Branching on symmetry in a 2-RDM bound: 8 electrons in 7 orbitals of sulfur dioxide

Sulfur dioxide (O₂S, SMILES O=S=O, with its heavy atoms numbered from the left). It lies in the yz plane. Bond lengths in Å: O1–S, S–O3 1.43. We keep 8 electrons in 7 localized RHF/def2-SVP orbitals, and freeze the other 24. Filled in the mean field: 1 = πx(O1–S), 2 = πx(S–O3), 3 = p(O1), 4 = p(O3). Empty: 5 = πx*(O1–S–O3), 6 = outer σ(O1–S–O3), 7 = outer σ′(O1–S–O3). Outer orbitals lie beyond the valence shells.

H = Σ h_pq E_pq + ½ Σ (pq|rs)(E_pq E_rs − δ_qr E_ps), where E_pq = a_p†a_q + b_p†b_q, and a and b annihilate up and down electrons. Our bounds are for this finite model, defined by these rounded integrals, with h_pq = h_qp, (pq|rs) = (qp|rs) = (rs|pq) and all others zero. Repulsion integrals under 10 were replaced by their mean field. All energies are in millihartree.
h11 = −3360, h22 = −3360, h33 = −3432, h44 = −3432, h55 = −2929, h66 = −2120, h77 = −2138, h12 = 37, h15 = −205, h17 = −347, h25 = −205, h27 = 347, h34 = −27, h36 = −313, h46 = −313
(11|11) = 599, (11|22) = 267, (11|33) = 590, (11|44) = 249, (11|55) = 412, (11|66) = 396, (11|77) = 424, (22|22) = 599, (22|33) = 249, (22|44) = 590, (22|55) = 412, (22|66) = 396, (22|77) = 424, (33|33) = 720, (33|44) = 241, (33|55) = 390, (33|66) = 438, (33|77) = 416, (44|44) = 720, (44|55) = 390, (44|66) = 438, (44|77) = 416, (55|55) = 430, (55|66) = 382, (55|77) = 408, (66|66) = 424, (66|77) = 399, (77|77) = 431
(12|12) = 13, (13|13) = 29, (15|15) = 108, (17|17) = 66, (24|24) = 29, (25|25) = 108, (27|27) = 66, (35|35) = 10, (36|36) = 76, (45|45) = 10, (46|46) = 76, (57|57) = 89, (67|67) = 13
(11|12) = −14, (11|15) = 124, (11|17) = 77, (11|25) = −60, (11|27) = −22, (11|36) = 90, (11|57) = 109, (22|12) = −14, (22|15) = −60, (22|17) = 22, (22|25) = 124, (22|27) = −77, (22|46) = 90, (22|57) = −109, (33|12) = −22, (33|15) = 147, (33|17) = 96, (33|25) = −52, (33|27) = −25, (33|36) = 133, (33|57) = 115, (44|12) = −22, (44|15) = −52, (44|17) = 25, (44|25) = 147, (44|27) = −96, (44|46) = 133, (44|57) = −115, (55|17) = 37, (55|27) = −37, (55|36) = 33, (55|46) = 33, (66|12) = −13, (66|15) = 30, (66|17) = 50, (66|25) = 30, (66|27) = −50, (66|36) = 51, (66|46) = 51, (77|12) = −15, (77|15) = 34, (77|17) = 56, (77|25) = 34, (77|27) = −56, (77|36) = 48, (77|46) = 48
(12|15) = −25, (12|17) = −17, (12|25) = −25, (12|27) = 17, (12|36) = −13, (12|46) = −13, (13|35) = 13, (13|67) = 11, (15|17) = 61, (15|25) = −11, (15|36) = 59, (15|57) = 62, (17|27) = −15, (17|36) = 52, (17|57) = 26, (24|45) = 13, (24|67) = −11, (25|27) = −61, (25|46) = 59, (25|57) = −62, (27|46) = −52, (27|57) = 26, (36|57) = 41, (46|57) = −41

We want a narrow window on the energy E of the lowest singlet. Does symmetry help more than further positivity conditions? The variational 2-RDM (two-electron reduced density matrix) lower bound, or bootstrap, is a semidefinite program. Its unknowns are the one- and two-body moments (expectation values), and it minimizes ⟨H⟩ under conditions that the true state meets. The moments that it finds, the minimizer, need not be those of any state. They can be taken real, and averaged over spin rotations and the changes of orbitals' signs that leave H unchanged. We start with the sum rules ⟨N⟩ = 8, ⟨E_pq N⟩ = 8⟨E_pq⟩ and ⟨S²⟩ = 0, and with ⟨O†O⟩ ≥ 0 for every O that removes two electrons (the P condition), adds two (Q) or moves one (G). Our plan from the start is to branch on a symmetry. In the first step we compare that with some cheap conditions, and then we set a target for the gap. At each later step we try further conditions, going on to larger ones, up to a limit, if none gains much. We shortlist them by their results, and from that list keep the cheapest that meets the target, or else the cheapest that gains at least three quarters as much as the best.

For orbital 1, say, α1 = a1†a1, β1 = b1†b1, α1′ = 1 − α1, n1 = E11, m1 = 2 − n1, S1 is its spin, and z1, s1 and d1 project on zero, single and double occupation. A configuration lists the number of electrons in each orbital. The upper bound comes from a trial state, here the lowest singlet eigenvector, at −15995.582. Its main configurations, with their weights rounded down, are 2222000 93.7%, 2022200 1.7%, 0222200 1.7%, 1122200 0.56%, 2022101 0.31%, 0222101 0.31%. Numbers are computed in floating point unless they are called proved. Proved bounds are rounded outwards. Unproved energies and gains can be off by 1 in their last digit, as we round them so that they add up. Working uses the printed numbers, an expectation value given without working uses the unrounded moments, and a 0 may be a small number rounded.

Step 1. P, Q and G give −16003.148, which leaves a gap of 7.566. We show a few of the moments, rounded, in units of 10⁻⁴. We mostly pick ones that differ a lot from the trial state's, or that a test below depends on.
moment | meaning | trial state | minimizer
n5 | electrons in πx*(O1–S–O3) | 1000 | 1186
m4n6 | holes in p(O3) times electrons in outer σ(O1–S–O3) | 65 | 136
n6n7 | electrons in outer σ(O1–S–O3) times electrons in outer σ′(O1–S–O3) | 23 | 123
S3·S5 | spin correlation of p(O1) and πx*(O1–S–O3) | 0 | −36
S4·S5 | spin correlation of p(O3) and πx*(O1–S–O3) | 0 | −36
E71E63 | electrons from πx(O1–S) to outer σ′(O1–S–O3) and from p(O1) to outer σ(O1–S–O3) | −645 | −908
E72E64 | electrons from πx(S–O3) to outer σ′(O1–S–O3) and from p(O3) to outer σ(O1–S–O3) | 645 | 908
Against the trial state, the minimizer changes the terms of H that move no electrons by +8.19. Among the others, it saves most on moving two electrons from πx(O1–S) and p(O1) to outer σ(O1–S–O3) and outer σ′(O1–S–O3) (−2.74), then two electrons from πx(S–O3) and p(O3) to outer σ(O1–S–O3) and outer σ′(O1–S–O3) (−2.74), then a pair from p(O1) to outer σ(O1–S–O3) (−2.11).
With K = n5 + n6 + n7 electrons excited, ⟨K(K − 1)⟩/⟨K⟩ would be 1 for double excitations alone. It is 1.00 in the trial state and 1.23 in the minimizer, whose excitations come in larger bunches.

To find the numbered tests, we scan thousands of simple inequalities at the minimizer, and pick a few that it breaks, favouring short ones with a large estimated gain.

(1) X = α4′ + α7 − α6 takes integer values, so X(X − 1) ≥ 0.
⟨½X(X − 1)⟩ = ⟨α6 − α4′α6 + α4′α7 − α6α7⟩ = 54 − 45 + 12 − 34 = −13, which is impossible. The trial state gives 23.7.

Erdahl's T1 condition is ⟨O†O + OO†⟩ ≥ 0 for any sum O of products of three annihilators. The three-body terms cancel. T2 is like T1, but for products of a creator followed by two annihilators. Braces limit O to some orbitals. Three sets in braces give the orbitals for each of O's three factors. Doublet or quartet limits O to that spin. We can ask that a few orbitals have a positive reduced density matrix, with only the electron numbers and spins that the other orbitals can complete. Its higher moments are new unknowns, shared with any other condition on those orbitals.
A condition's cost is its number of Lagrange multipliers: one for an equation or inequality, and r(r + 1)/2 for each spin block with r rows, which makes 3724 for P, Q and G. Its least eigenvalue is that of its matrix at the current minimizer, in the moments' units, with a row for each distinct product of operators. Its gain is the rise in the bound when we add it and solve again. A density matrix has a row for each allowed state. Higher moments are chosen to make the least eigenvalue as large as possible, even where kept conditions share them.
To search for good orbitals for a type of condition, we estimate the gains of many choices, solve with up to three of the most promising, and list the best. Other candidates may just take the orbitals of a numbered test. In all we solve with 12 conditions, and list 5.
condition | cost | least eigenvalue | gain
density matrix of {3,4,6} | 105 | −1.2 | 1.167
density matrix of {4,6,7} | 105 | −1.2 | 0.350
T1 on {1,2,5,7} | 220 | −22 | 0.860
quartet T2 on {1,3,4,5,6,7}†{1,5,7}{2,5,7} | 666 | −25 | 2.275
T1 on {1,3}{2,3,4}{5,6,7} | 681 | −25 | 2.940

Now consider symmetry. Every term of H changes the number of electrons in {3,4,6} by an even amount, so an eigenstate can be taken to have a definite parity there, which is that of the number of singly occupied orbitals.
{3,4,6} is even in the trial state, which requires four inequalities. The minimizer does worst on −s3 + s4 + s6 ≥ 0, with ⟨−s3 + s4 + s6⟩ = −83 + 83 + 49 = 49, which passes this test.

We can add the density matrix of such a set with both parities, or branch: solve once with only its even states and once with only its odd ones, and take the lower of the two bounds.
orbitals | both parities | even | odd | gain
{3,4,6} | −16001.981 | −16000.182 | −15809.353 | 2.966
As planned, we branch on {3,4,6}, which gains more than the best of the conditions above, though we put a low cap on their cost. The density matrix with both parities already gives 1.167 of that gain. Adding all of T1 instead would gain 4.450 at a cost of 6958. The odd branch is already above the trial state, so only the even one needs more work, and its gap is 4.600. We set a target of 0.5. From now on, a density matrix keeps only the states that can occur in that branch.

Step 2. The unit is now 10⁻⁵.
moment | meaning | trial state | minimizer
n5 | electrons in πx*(O1–S–O3) | 9996 | 11311
m1n6 | holes in πx(O1–S) times electrons in outer σ(O1–S–O3) | 461 | 948
m2n6 | holes in πx(S–O3) times electrons in outer σ(O1–S–O3) | 461 | 948
n6n7 | electrons in outer σ(O1–S–O3) times electrons in outer σ′(O1–S–O3) | 225 | 1288
E71E63 | electrons from πx(O1–S) to outer σ′(O1–S–O3) and from p(O1) to outer σ(O1–S–O3) | −6453 | −8024
⟨K(K − 1)⟩/⟨K⟩ is 1.28, against 1.00 in the trial state.

The negative eigenvalues of the whole T1 matrix, over spin orbitals, add up to −9786 in those units, with most weight on products of the orbitals 146 (8%), 236 (8%), 157 (7%) and 257 (7%). Those of T2 add up to −38108, led by 6†57 (5%), 1†25 (3%), 2†15 (3%) and 6†17 (3%).

(2) This tests the amplitude for moving two electrons from p(O1) and πx*(O1–S–O3) to πx(O1–S) and outer σ(O1–S–O3) with the T1 operators u = a1a4a6, v = a2a3a6 and w = a3a4a5, writing (u,v) for ⟨u†v + vu†⟩.
(u,u) = ⟨α1α4α6 + α1′α4′α6′⟩ = ⟨α6 + α1′α4′ − α1′α6 − α4′α6⟩ = 543 + 33 − 251 − 353 = −28, which is already impossible
(v,v) = ⟨α2α3α6 + α2′α3′α6′⟩ = ⟨α6 + α2′α3′ − α2′α6 − α3′α6⟩ = 543 + 33 − 251 − 353 = −28, which is already impossible
(w,w) = ⟨α3α4α5 + α3′α4′α5′⟩ = ⟨α5 + α3′α4′ − α3′α5 − α4′α5⟩ = 5655 + 179 − 324 − 324 = 5186
(u,v) = ⟨a1†a4†a3a2⟩ = 30
(u,w) = ⟨a1†a6†a5a3⟩ = −505
(v,w) = ⟨−a2†a6†a5a4⟩ = 505
For O = 5u − 5v + w, (O,O) = 25(−28) + 25(−28) + 5186 − 50(30) + 10(−505) − 10(505) = −7814, which is impossible. The trial state gives 2557.

(3) X = α3′ + α4′ + α7 − α6 takes integer values, so X(X − 1) ≥ 0.
⟨½X(X − 1)⟩ = ⟨α6 + α3′α4′ − α3′α6 + α3′α7 − α4′α6 + α4′α7 − α6α7⟩ = 543 + 179 − 353 + 107 − 353 + 107 − 343 = −113, which is impossible. The trial state gives 0.2.

T2′ extends T2 by letting each of its two squares add its own single annihilators, on any of the same orbitals, to O. A triangle inequality says that the probabilities of an occupation pattern on three spin orbitals and of its opposite have a nonnegative sum.
We solve with 15 conditions, and list 9.
condition | cost | least eigenvalue | gain
(3) alone | 1 | – | 0.202
(2) with any coefficients | 6 | −155 | 0.396
density matrix of {3,6,7} | 105 | −6.7 | 0.099
T1 on {3,4}{5,6}{1,2,3} | 308 | −158 | 0.524
T2′ on {3,4,6}†{2,5}{5,7} | 606 | −248 | 0.616
quartet T2 on {1,2,3,4,5,6}†{1,5,7}{2,5,7} | 666 | −294 | 1.512
T2 on {3,4,6}†{5,7}{1,2,5} | 681 | −332 | 1.299
T1 on {1,3}{2,3,4}{5,6,7} | 681 | −168 | 1.115
all triangle inequalities | 728 | −103 | 0.252
We keep quartet T2 on {1,2,3,4,5,6}†{1,5,7}{2,5,7}, and the gap falls to 3.088.

Step 3.
moment | meaning | trial state | minimizer
d5 | πx*(O1–S–O3) doubly occupied | 4206 | 4770
n5 | electrons in πx*(O1–S–O3) | 9996 | 10890
z3 | p(O1) empty | 67 | 183
z4 | p(O3) empty | 67 | 183
E71E63 | electrons from πx(O1–S) to outer σ′(O1–S–O3) and from p(O1) to outer σ(O1–S–O3) | −6453 | −7860
⟨K(K − 1)⟩/⟨K⟩ is 1.21, against 1.00 in the trial state.

The negative eigenvalues of T1 add up to −4276, led by 137 (7%), 247 (7%), 357 (7%) and 457 (7%). Those of T2 add up to −19814, led by 7†57 (3%), 6†57 (3%), 7†17 (2%) and 7†27 (2%).

(4) This tests the spins and occupations of p(O1), outer σ(O1–S–O3) and outer σ′(O1–S–O3) with the T2 operators u = b6†a6b7, v = b3†a3b7, w = b4†a4b7 and x = β7a7.
(u,u) = ⟨α6β6′β7 + α6′β6β7′⟩ = ⟨β6 − α6β6 + α6β7 − β6β7⟩ = 585 − 189 + 132 − 191 = 337
(v,v) = ⟨α3β3′β7 + α3′β3β7′⟩ = ⟨α3′ − α3′β3′ − α3′β7 + β3′β7⟩ = 407 − 183 − 131 + 100 = 193
(w,w) = ⟨α4β4′β7 + α4′β4β7′⟩ = ⟨α4′ − α4′β4′ − α4′β7 + β4′β7⟩ = 407 − 183 − 131 + 100 = 193
(x,x) = ⟨α7β7 + α7′β7⟩ = ⟨β7⟩ = 594
(u,v) = ⟨−a3†b6†b3a6⟩ = −198
(u,w) = ⟨−a4†b6†b4a6⟩ = −198
(u,x) = ⟨a6†b7†b6a7⟩ = −59
(v,w) = ⟨−a3†b4†b3a4⟩ = 8
(v,x) = ⟨a3†b7†b3a7⟩ = −31
(w,x) = ⟨a4†b7†b4a7⟩ = −31
For O = 6u + 5v + 5w + x, (O,O) = 36(337) + 25(193) + 25(193) + 594 + 60(−198) + 60(−198) + 12(−59) + 50(8) + 10(−31) + 10(−31) = −2312, which is impossible. The trial state gives 944. Mixing in 2312/3256 ≈ 71% of the trial state would repair it, so alone it can close at most that much of the gap.

We solve with 26 conditions, and list 11.
condition | cost | least eigenvalue | gain
(4) alone | 1 | – | 0.124
T1 on {2,5,7} | 37 | −21 | 0.006
density matrix of {2,5,7} | 105 | −3.1 | 0.095
quartet T1 on {1,2,3,4,5,7} | 210 | −61 | 0.192
density matrix of {1,2,5,7} | 462 | −8.3 | 0.850
T2 on {3,4,6,7}†{7}{3,4,6,7} | 484 | −82 | 0.330
T2′ on {1,2,5,7}†{7}{1,2,5} | 606 | −71 | 0.125
T2′ on {2,5,7} | 606 | −39 | 0.036
all triangle inequalities | 728 | 0.16 | 0.000
T1 on {1,2,3,5,7} | 875 | −81 | 0.172
T2′ on {1,2,7}†{1,2,5}{1,2,5,7} | 1602 | −105 | 0.397
The last addition has cut the gain of all triangle inequalities from 0.252 to 0.000. We keep the density matrix of {1,2,5,7}, and the gap falls to 2.238.

Step 4. The unit is now 10⁻⁴.
moment | meaning | trial state | minimizer
d5 | πx*(O1–S–O3) doubly occupied | 421 | 464
n5 | electrons in πx*(O1–S–O3) | 1000 | 1063
n5n6 | electrons in πx*(O1–S–O3) times electrons in outer σ(O1–S–O3) | 70 | 108
n6n7 | electrons in outer σ(O1–S–O3) times electrons in outer σ′(O1–S–O3) | 23 | 61
E71E63 | electrons from πx(O1–S) to outer σ′(O1–S–O3) and from p(O1) to outer σ(O1–S–O3) | −645 | −755
Against the trial state, the minimizer changes the terms of H that move no electrons by +3.12. Among the others, it saves most on moving two electrons from πx(O1–S) and p(O1) to outer σ(O1–S–O3) and outer σ′(O1–S–O3) (−1.14), then two electrons from πx(S–O3) and p(O3) to outer σ(O1–S–O3) and outer σ′(O1–S–O3) (−1.14), then a pair from p(O1) to outer σ(O1–S–O3) (−0.94).
⟨K(K − 1)⟩/⟨K⟩ is 1.17, against 1.00 in the trial state.

The negative eigenvalues of T1 add up to −309, led by 357 (6%), 457 (6%), 137 (6%) and 247 (6%). Those of T2 add up to −1462, led by 6†57 (3%), 6†17 (2%), 6†27 (2%) and 3†45 (2%).

(5) This tests the amplitude for moving two electrons from πx(O1–S) and outer σ(O1–S–O3) to p(O1) and outer σ′(O1–S–O3) with the T2 operators u = a6†a5a7, v = a3†a1a5, w = a4†a2a7 and x = b5†b3a5.
(u,u) = ⟨α5α6′α7 + α5′α6α7′⟩ = ⟨α6 − α5α6 + α5α7 − α6α7⟩ = 57 − 29 + 8 − 18 = 18
(v,v) = ⟨α1α3′α5 + α1′α3α5′⟩ = ⟨α1′ − α1′α3′ − α1′α5 + α3′α5⟩ = 287 − 11 − 262 + 22 = 36
(w,w) = ⟨α2α4′α7 + α2′α4α7′⟩ = ⟨α2′ − α2′α4′ − α2′α7 + α4′α7⟩ = 287 − 11 − 32 + 10 = 254
(x,x) = ⟨β3α5β5′ + β3′α5′β5⟩ = ⟨α5 − β3′α5 + β3′β5 − α5β5⟩ = 531 − 20 + 22 − 464 = 69
(u,v) = ⟨−a3†a7†a6a1⟩ = 21
(u,w) = ⟨a2†a6†a5a4⟩ = −49
(u,x) = ⟨−a7†b5†b3a6⟩ = 1
(v,w) = 0
(v,x) = ⟨a1†b5†b3a3⟩ = −12
(w,x) = 0
For O = 10u − 6v + 2w − x, (O,O) = 100(18) + 36(36) + 4(254) + 69 − 120(21) + 40(−49) − 20(1) − 24(0) + 12(−12) − 4(0) = −463, which is impossible. The trial state gives 941. So alone it can close at most 463/1404 ≈ 33% of the gap.

We solve with 21 conditions, and list 11.
condition | cost | least eigenvalue | gain
(5) alone | 1 | – | 0.032
(5) with any coefficients | 10 | −3.6 | 0.032
density matrix of {2,3,4,6} | 259 | −0.32 | 0.105
quartet T1 | 630 | −7.8 | 0.282
T1 on {2,4,5,6,7} | 875 | −2.8 | 0.027
T2 on {3,4,6}†{1,2,5}{1,5,7} | 1074 | −13 | 0.239
T1 on {1,2,4,5,6,7} | 2695 | −6.3 | 0.217
T2′ on {3,4,6,7} | 2928 | −1.6 | 0.061
all of T1 | 6958 | −10 | 0.633
T2′ on {2,3,4,5,6,7}†{4,6}{2,3,5,6,7} | 9486 | −12 | 0.347
T2′ on {1,3,5,6,7} | 10455 | −11 | 0.199
We keep all of T1, and the gap falls to 1.605.

Step 5.
moment | meaning | trial state | minimizer
d5 | πx*(O1–S–O3) doubly occupied | 421 | 454
n5 | electrons in πx*(O1–S–O3) | 1000 | 1051
n5n6 | electrons in πx*(O1–S–O3) times electrons in outer σ(O1–S–O3) | 70 | 106
E71E63 | electrons from πx(O1–S) to outer σ′(O1–S–O3) and from p(O1) to outer σ(O1–S–O3) | −645 | −748
E72E64 | electrons from πx(S–O3) to outer σ′(O1–S–O3) and from p(O3) to outer σ(O1–S–O3) | 645 | 748

The whole T1 matrix has hardly any negative part. The negative eigenvalues of T2 add up to −342, led by 5†36 (3%), 5†46 (3%), 1†15 (2%) and 2†25 (2%).

condition | cost | least eigenvalue | gain
quartet T1 | 630 | 0 | 0.000
all triangle inequalities | 728 | 0.02 | 0.000
density matrices of {1,2,3,4} and {1,2,3,5} | 1727 | 0.04 | 0.001
T2′ on {2,3,4,5,6,7}†{4,6}{2,3,5,6,7} | 9486 | −2.5 | 0.066
T2 on {1,2,3,4,5,6}†{1,3,4,5,6}{2,3,4,5,6} | 25005 | −5.2 | 0.108
T2′ on {1,2,3,4,5,6,7}†{1,2,3,4}{3,4,5,6} | 26341 | −7.7 | 0.335
all of T2′ | 74781 | −17 | 1.463
We keep all of T2′, and the gap falls to 0.142.

That meets the target. Without branching, the same additions and the density matrix of {3,4,6} with both parities would leave 0.144. For comparison, the even branch would leave 2.148 with all of T1 at a cost of 6958, or 0.152 with all of T2′ at a cost of 74781.

For the conditions that we kept, the Lagrange multipliers write H as a constant plus terms with nonnegative expectation values (a sum-of-squares certificate, too long to print). Rounding them and the trial state, checking in exact arithmetic and rounding the result outwards proves that the odd branch is at least −15809.354, and that −15995.725 ≤ E ≤ −15995.582.
Evaluating the certificate in the trial state shows where the remaining gap is, rounded so as to add up: 0.008 in Q, 0.008 in G, 0.003 in the density matrix of {1,2,5,7} and 0.123 in all of T2′. The other conditions have under 0.001 each.